Cluster expansion of a lattice gas on the bcc lattice: how to share the energy among clusters

The infinite bcc lattice consists of the integer points (x, y, z) with all three coordinates even or all odd, with metric R² = x² + y² + z². Each site has an occupation n = 0 or 1, and H = Σ V nᵢnⱼ + Σ W nᵢnⱼnₖ + Σ Y nᵢnⱼnₖnₗ − Σ μ nᵢ, counting each pair once, with couplings labelled by symmetry class. W₁ acts on every image of the triangle (0,0,0), (2,0,0), (1,1,1) (12 per site). W₂ acts on every image of the triangle (0,0,0), (2,2,0), (1,1,1) (12 per site). W₃ acts on every image of the right triangle (0,0,0), (2,0,0), (0,2,0) (12 per site). Y acts on every image of the tetrahedron (0,0,0), (2,0,0), (1,−1,1), (1,1,1) (6 per site).

class | R² | example | pairs per site
1 | 3 | (0,0,0) to (1,1,1) | 4
2 | 4 | (0,0,0) to (2,0,0) | 3

Bound the ground-state energy per site, E₀, for (V₁, V₂, W₁, W₂, W₃, Y, μ) = (5, −2, 1, 1, 1, −2, 58), (4, 1, −2, 1, 1, 1, 33) and (8, 2, 1, 1, 1, 1, 85).

Lower bounds given as decimals are rounded down. Gaps come from the printed bounds.

With spatial averages θ = ⟨n⟩, P = ⟨nᵢnⱼ⟩, T = ⟨nᵢnⱼnₖ⟩ and U = ⟨nᵢnⱼnₖnₗ⟩, the energy per site is E = 4V₁P₁ + 3V₂P₂ + 12W₁T₁ + 12W₂T₂ + 12W₃T₃ + 6YU − μθ. If a cluster's energy ε averages to E over its symmetry images, then E₀ ≥ min ε. Equal shares divide each coefficient by the number of such terms in the cluster. Optimized shares, from a linear program, move weight between terms that are congruent under the lattice's symmetries. Consistent marginals also allow differences of congruent products that are not in H, which average to zero too. Every bound is checked exactly on all states. The clusters need not be nested, and a site's letter also stands for its value.

sites | cluster | terms in θ, P₁, P₂, T₁, T₂, T₃, U | states up to symmetry
6 | a (1,1,−1), b (0,0,0), c (2,0,0), d (0,2,0), e (2,2,0), f (1,1,1) | 6, 8, 5, 12, 4, 4, 4 | 18
8 | a (1,1,−1), b (0,0,0), c (2,0,0), d (0,2,0), e (1,−1,1), f (−1,1,1), g (1,1,1), k (0,0,2) | 8, 13, 6, 18, 12, 6, 6 | 46
9 | a (0,−2,0), b (−2,0,0), c (0,0,0), d (2,0,0), e (0,2,0), f (−1,−1,1), g (1,−1,1), k (−1,1,1), l (1,1,1) | 9, 12, 8, 16, 6, 8, 4 | 102
10 | a (0,−2,0), b (−2,0,0), c (0,0,0), d (2,0,0), e (0,2,0), f (−1,−1,1), g (1,−1,1), k (−1,1,1), l (1,1,1), m (0,0,2) | 10, 16, 9, 24, 16, 12, 8 | 204
13 | a (0,0,0), b (2,0,0), c (0,2,0), d (2,2,0), e (1,−1,1), f (−1,1,1), g (1,1,1), k (3,1,1), l (1,3,1), m (0,0,2), o (2,0,2), p (0,2,2), r (2,2,2) | 13, 24, 16, 44, 28, 28, 16 | 708

The 6-site cluster can be checked by hand. The table below lists its states up to symmetry, with their sums of the terms in θ, P₁, P₂, T₁, T₂, T₃, U, and their energies.
For (5, −2, 1, 1, 1, −2, 58), equal shares for (θ, P₁, P₂, T₁, T₂, T₃, U) are (−29/3, 5/2, −6/5, 1, 3, 3, −3), which gives ε₁ ≥ −472/15. Adding −(73/45)(a + f) + (73/90)(b + c + d + e) − (26/15)(abc + abd + ace + ade + bcf + bdf + cef + def) + (52/15)(abf + acf + adf + aef), which averages to 0, gives ε₁′ ≥ −254/9.
For (4, 1, −2, 1, 1, 1, 33), equal shares are (−11/2, 2, 3/5, −2, 3, 3, 3/2), which gives ε₂ ≥ −193/10. Adding −(1/2)(a + f) + (1/4)(b + c + d + e) − (37/20)(bc + bd + ce + de) + (37/5)af + (1/2)(abc + abd + ace + ade + bcf + bdf + cef + def) − (abf + acf + adf + aef), which averages to 0, gives ε₂′ ≥ −61/4.
For (8, 2, 1, 1, 1, 1, 85), equal shares are (−85/6, 4, 6/5, 1, 3, 3, 3/2), which gives ε₃ ≥ −598/15. Adding −(79/30)(a + f) + (79/60)(b + c + d + e) − (33/40)(abc + abd + ace + ade + bcf + bdf + cef + def) + (33/20)(abf + acf + adf + aef), which averages to 0, gives ε₃′ ≥ −173/5.

abcdef | sums of its terms | 30ε₁ | 90ε₁′ | 10ε₂ | 4ε₂′ | 30ε₃ | 40ε₃′
000000 | 0, 0, 0, 0, 0, 0, 0 | 0 | 0 | 0 | 0 | 0 | 0
000001 | 1, 0, 0, 0, 0, 0, 0 | −290 | −1016 | −55 | −24 | −425 | −672
000010 | 1, 0, 0, 0, 0, 0, 0 | −290 | −797 | −55 | −21 | −425 | −514
000011 | 2, 1, 0, 0, 0, 0, 0 | −505 | −1588 | −90 | −37 | −730 | −1026
000110 | 2, 0, 1, 0, 0, 0, 0 | −616 | −1702 | −104 | −47 | −814 | −980
000111 | 3, 2, 1, 1, 0, 0, 0 | −726 | −2334 | −139 | −61 | −969 | −1325
001100 | 2, 0, 0, 0, 0, 0, 0 | −580 | −1594 | −110 | −42 | −850 | −1028
001101 | 3, 2, 0, 0, 1, 0, 0 | −630 | −1890 | −95 | −38 | −945 | −1260
001110 | 3, 0, 2, 0, 0, 1, 0 | −852 | −2337 | −123 | −61 | −1113 | −1326
001111 | 4, 3, 2, 2, 1, 1, 0 | −767 | −2540 | −128 | −61 | −1028 | −1384
011110 | 4, 0, 4, 0, 0, 4, 0 | −944 | −2540 | −76 | −56 | −1196 | −1384
011111 | 5, 4, 4, 4, 2, 4, 0 | −634 | −2380 | −71 | −48 | −841 | −1148
100001 | 2, 0, 1, 0, 0, 0, 0 | −616 | −2140 | −104 | −16 | −814 | −1296
100011 | 3, 2, 1, 1, 0, 0, 0 | −726 | −2085 | −139 | −33 | −969 | −1384
100111 | 4, 4, 2, 4, 0, 0, 1 | −902 | −2540 | −193 | −61 | −983 | −1350
101101 | 4, 4, 1, 2, 2, 0, 0 | −656 | −1490 | −114 | −26 | −944 | −1232
101111 | 5, 6, 3, 7, 2, 1, 2 | −808 | −2185 | −157 | −53 | −727 | −956
111111 | 6, 8, 5, 12, 4, 4, 4 | −600 | −1800 | −80 | −32 | −150 | −200

For (5, −2, 1, 1, 1, −2, 58), take vacancies only where z ≡ 0 mod 3 (3-site cell, C11b order). Its moments (θ, P₁, P₂, T₁, T₂, T₃, U) are (2/3, 1/3, 5/9, 2/9, 1/9, 4/9, 1/9), so E₀ ≤ −82/3. The table gives a lowest state of each cluster under equal shares, and its lower bounds. Gaps, in brackets, are relative to the ordering energy (a uniformly random configuration’s energy minus this one’s), −87/4 + 82/3 = 67/12. Consistent marginals gain nothing over optimized shares on these clusters.

sites | lowest state | equal | optimized
6 | 011110 | −472/15 (74%) | −254/9 (16%)
8 | 01111110 | −2293/78 (37%) | −82/3
9 | 011111100 | −119/4 (43%) | −29 (30%)
10 | 1101101110 | −1811/60 (51%) | −82/3
13 | 0111110000111 | −30.153 (51%) | −82/3

So E₀ = −82/3. On 6 sites equal shares pick 011110, which, averaged over the cluster's symmetries, gives ⟨b⟩ = 1 but ⟨a⟩ = 0, although these are congruent.

For (4, 1, −2, 1, 1, 1, 33), take vacancies only at (0,0,0), with periods (1,1,1), (−1,3,−1), (−1,−1,3) (4-site cell, space group R-3m). Its moments are (3/4, 9/16, 1/2, 3/8, 3/8, 1/4, 1/4), so E₀ ≤ −57/4. Gaps, in brackets, are relative to the ordering energy, −91/8 + 57/4 = 23/8. Consistent marginals gain nothing over optimized shares on these clusters.

sites | lowest state | equal | optimized
6 | 100111 | −193/10 (176%) | −61/4 (35%)
8 | 01111110 | −2621/156 (89%) | −189/13 (10%)
9 | 011111100 | −50/3 (84%) | −433/28 (42%)
10 | 1101100001 | −33/2 (78%) | −762/53 (4.4%)
13 | 0110111110110 | −15.572 (46%) | −57/4

So E₀ = −57/4. On 6 sites equal shares pick 100111, which gives ⟨af⟩ = 1 but ⟨bc⟩ = 1/4.

For (8, 2, 1, 1, 1, 1, 85), take vacancies only where x + y + z ≡ 0, 2 mod 5 (5-site cell, space group R-3m). Its moments are (3/5, 1/4, 2/5, 1/10, 1/10, 3/10, 0), so E₀ ≤ −173/5. Gaps, in brackets, are relative to the ordering energy, −225/8 + 173/5 = 259/40. Consistent marginals gain nothing over optimized shares on these clusters.

sites | lowest state | equal | optimized
6 | 011110 | −598/15 (81%) | −173/5
8 | 10111101 | −2235/52 (129%) | −36 (22%)
9 | 110110110 | −42 (114%) | −37 (37%)
10 | 1101100011 | −171/4 (126%) | −173/5
13 | 0111110000111 | −39.519 (76%) | −173/5

So E₀ = −173/5.

The linear programs for the two largest clusters took 0.1 s on 10 sites and 0.6 s on 13 sites.